Orientation of bromosilane in 30 kV/cm and 400 GW/cm²

Treat bromosilane (SMILES [SiH3]Br) as a rigid symmetric top with B = 4.202 GHz. A static field of 30 kV/cm acts on its dipole of 1.4 D, and a nonresonant laser of 400 GW/cm², polarized along that field, acts on its polarizability anisotropy of 2.4 Å³ (B3LYP/def2-SVPD). The coupling is 0.5034 GHz per D·kV/cm and 0.3163 GHz per Å³·GW/cm². In units of B, rounded, with constants dropped and nuclear spin ignored,

H = J² − 5.03 cos θ − 72.3 cos²θ,

where θ is the angle between axis and field. The angular momentum J has projection M = 3 on the field and K = −1 on the axis. Bound the lowest energy E in this sector, and its ⟨cos θ⟩. All claims are about this model, not about experiment.

Bounds, including derived ones and the tabulated min U and max U, are rounded outwards (lower ones down, upper ones up). Slacks come from the printed numbers.

Put c = cos θ and write the state's θ dependence as (1 − c)²(1 + c)f(c). Then H takes f to −(1 − c²)f″ + (2 + 8c)f′ + (12 − 5.03c − 72.3c²)f. Dropping the derivatives gives E ≥ −65.33, from c = 1. The field-free state f = 1 has ⟨c⟩ = −0.25 and ⟨c²⟩ = 1/6, so E ≤ 1.21.

For f = exp(∫W dc) the local energy is

U = 12 − 5.03c − 72.3c² + (2 + 8c)W − (1 − c²)(W′ + W²),

and Barta's inequalities put E between its least and greatest values on [−1, 1]. The least is concave in W, so finding a good polynomial W is a convex problem.

W = 0.6 gives U = 12.84 − 0.23c − 71.94c², with minima −58.9 at c = −1 and −59.3 at c = 1.

W = −1.1 + 5.8c gives U = 2.79 + 10.53c − 52.53c² − 12.76c³ + 33.64c⁴, with minima −18.94 at c = −0.81 and −18.34 at c = 0.99.

W = −2.976 + 5.91c + 2.587c² gives U ≈ −8.7186 + 12.9843c − 24.6097c² − 39.8847c³ + 12.8377c⁴ + 30.5783c⁵ + 6.6926c⁶, with minima −17.476 at c = −1, −17.478 at c = −0.74 and −17.471 at c = 0.8.

In the table, Ritz's upper bound uses a polynomial f of one degree more than W. Degree 25 gives E ≤ −17.29654159, which is 18.5 below the field-free state's energy. Slack is the distance from min U up to that bound, relative to 18.5. The moments are those of the dual optimum, an uncertified distribution on the lowest points of U.

degree of W | min U | slack | max U | Ritz | ⟨c⟩ | ⟨c²⟩ | time
0 | −60 | 231% | 13 | −6 | −0.250 | 1.000 | 30 ms
1 | −19.0 | 9.2% | 4 | −12.6 | −0.763 | 0.645 | 40 ms
2 | −17.48 | 0.99% | −7.3 | −15.5 | −0.782 | 0.638 | 70 ms
3 | −17.310 | 0.073% | 9 | −16.75 | −0.788 | 0.638 | 100 ms
5 | −17.29687 | 0.0018% | 70 | −17.270 | −0.789 | 0.638 | 200 ms
7 | −17.29668 | 0.00075% | 98 | −17.29599 | −0.789 | 0.638 | 200 ms
10 | −17.296554 | 6.7×10⁻⁵% | 1 | −17.29654113 | −0.789 | 0.638 | 500 ms

The state of degree 25 has ⟨c⟩ = −0.789 and ⟨c²⟩ = 0.638. Altogether −17.296554 ≤ E ≤ −17.29654159, or about −72.68 GHz for bromosilane. Barta's lower bound is closer than Ritz's upper one at degree 1, 2, 3, 5 and 7. The constant W = 5.03/8 would make U flat, and the bound exact, if the cos²θ coupling were W² ≈ 0.395 in place of 72.3.

E is concave in the coupling x = 5.03 of cos θ, with slope −⟨cos θ⟩. Lower bounds on either side (each from its own W), with the Ritz bound at x (rounded up), therefore enclose the slope. W of degree 0 gives E ≥ −68 at x = −24.97 and E ≥ −52 at 35.03, so (−68 + 17)/30 ≤ ⟨cos θ⟩ ≤ (−17 + 52)/30, or −1.7 ≤ ⟨cos θ⟩ ≤ 1.2 (which says nothing). W of degree 1 gives E ≥ −26.7 at x = −4.97 and E ≥ −11.7 at 15.03, so (−26.7 + 17.2)/10 ≤ ⟨cos θ⟩ ≤ (−17.2 + 11.7)/10, or −0.95 ≤ ⟨cos θ⟩ ≤ −0.55. W of degree 10 gives E ≥ −17.375479 at x = 4.93 and E ≥ −17.217644 at 5.13, so (−17.375479 + 17.296541)/0.1 ≤ ⟨cos θ⟩ ≤ (−17.296541 + 17.217644)/0.1, or −0.78938 ≤ ⟨cos θ⟩ ≤ −0.78897. The mean dipole of bromosilane along the field is between −1.10514 and −1.10455 D.

Gaps and ratios use the printed bounds unless stated. Intermediate decimals and uncertified values are each rounded from full precision. The final lower bound is the table's at degree 10.